Consistent marginals for a spin-½ chain with XX and Z terms

Each site n ∈ ℤ has a spin ½, with Pauli matrices Xₙ, Yₙ, Zₙ, and

H = Σₙ [XₙXₙ₊₁ + 1.5 Zₙ].

Bound the ground-state energy per site, e, by requiring a cluster's density matrix to look translation invariant.

Gaps and percentages come from the printed, rounded numbers.

On sites 1…4, sharing each term equally among its copies gives

K = (1/3) (X₁X₂ + X₂X₃ + X₃X₄) + (3/8) (Z₁ + Z₂ + Z₃ + Z₄),

whose translates add up to H. The sectors of K begin at −1.7247 for even parity of the number of steps down from all spins up and −1.425 for odd. So e ≥ −1.7247 (bounds are verified and rounded outwards). Averaged over translations, the true state has the same reduced density matrix (marginal) on sites 1, 2, 3 and on 2, 3, 4, and minimizing ⟨K⟩ under that condition raises the bound to −1.6901. To see what matters, each row below requires one more operator to have the same mean on all its copies in the cluster. Each was picked for its gain and simplicity, from up to 13 tried at that step.

operator | copies' means in the previous optimal density matrix | e ≥ | part of the full gain so far
Zₙ | −0.89, −0.81, −0.81, −0.89 | −1.7001 | 71%
XₙXₙ₊₁ | −0.46, −0.34, −0.46 | −1.6901 | 100%

The multipliers of these conditions add terms that cancel between translates. Rounded, they give the certificate

K′ = 0.25 X₁X₂ + 0.5 X₂X₃ + 0.25 X₃X₄ + 0.05 Z₁ + 0.7 Z₂ + 0.7 Z₃ + 0.05 Z₄.

The sectors of K′ begin at −1.6906 for even parity and −1.638 for odd. So e ≥ −1.6906. The last row's −1.6901 uses the multipliers before rounding, in a separate certificate.

On sites 1…5, equal shares give −1.7126, and equal marginals on 1…4 and on 2…5 give −1.6804.

operator | copies' means in the previous optimal density matrix | e ≥ | part of the full gain so far
ZₙZₙ₊₁ | 0.885, 0.806, 0.806, 0.885 | −1.69031 | 69%
Zₙ | −0.90, −0.83, −0.81, −0.83, −0.90 | −1.6809 | 98%

Rounded, the multipliers of these conditions give

K″ = 0.24 X₁X₂ + 0.26 X₂X₃ + 0.26 X₃X₄ + 0.24 X₄X₅ + 0.18 Z₁ + 0.4 Z₂ + 0.34 Z₃ + 0.4 Z₄ + 0.18 Z₅ + 0.12 Z₁Z₂ − 0.12 Z₂Z₃ − 0.12 Z₃Z₄ + 0.12 Z₄Z₅.

The sectors of K″ begin at −1.617 for even parity and −1.68173 for odd. So e ≥ −1.6818. The last row's −1.6809 uses the multipliers before rounding, and the full −1.6804 uses all the conditions, in separate certificates.

Matrix-product states of bond dimension χ give e ≤ −1.6717 (χ = 2) and −1.6719 (χ = 4 to 32). The best product state found has −1.5625, so the correlation energy is about 0.1094. The table's three lower bounds impose no condition, equal means for the terms of H, and equal marginals. The gap from the third to −1.6719 is given relative to the correlation energy.

cluster | states | no condition | terms of H | marginals | gap | time
1, 2, 3 | 8 | −1.747 | −1.716 | −1.716 | 40% | 0.02 s
1…4 | 16 | −1.7247 | −1.6901 | −1.6901 | 17% | 0.03 s
1…5 | 32 | −1.7126 | −1.6805 | −1.6804 | 7.8% | 0.03 s
1…6 | 64 | −1.705 | −1.6763 | −1.6762 | 3.9% | 0.06 s
1…7 | 128 | −1.700 | −1.6744 | −1.6742 | 2.1% | 0.6 s

Hence −1.6742 ≤ e ≤ −1.6719. The lower bound comes from the marginals on sites 1…7, by a separate certificate that is not printed. On sites 1…7, operators outside H close 8% of the gap left at −1.6744.

uncertified mean | optimum on 4 spins | on 7 | trial state
XₙXₙ₊₁ | −0.416 | −0.370 | −0.356
Zₙ | −0.849 | −0.869 | −0.877

The optimum has entropy under 0.01 bits on sites 1…4 but 0.39 on 1, 2, 3, a drop that no translation-invariant state can have. On 1…7 the drop is 0.35 bits.

With coefficient g on O = Zₙ, equal marginals within sites 1…6 and freshly optimized trial states with χ ≤ 16 give:

g | e ≥ | e ≤ | product state | gap | ⟨O⟩ at the optimum | in the trial state
0.375 | −1.03559 | −1.03547 | −1.03516 | 39% | −0.193 | −0.191
0.75 | −1.1517 | −1.1464 | −1.1406 | 91% | −0.443 | −0.409
1.5 | −1.6762 | −1.6719 | −1.5625 | 3.9% | −0.865 | −0.877
2.25 | −2.36321 | −2.36255 | −2.25000 | 0.59% | −0.947 | −0.949
3 | −3.08410 | −3.08392 | −3.00000 | 0.21% | −0.971 | −0.972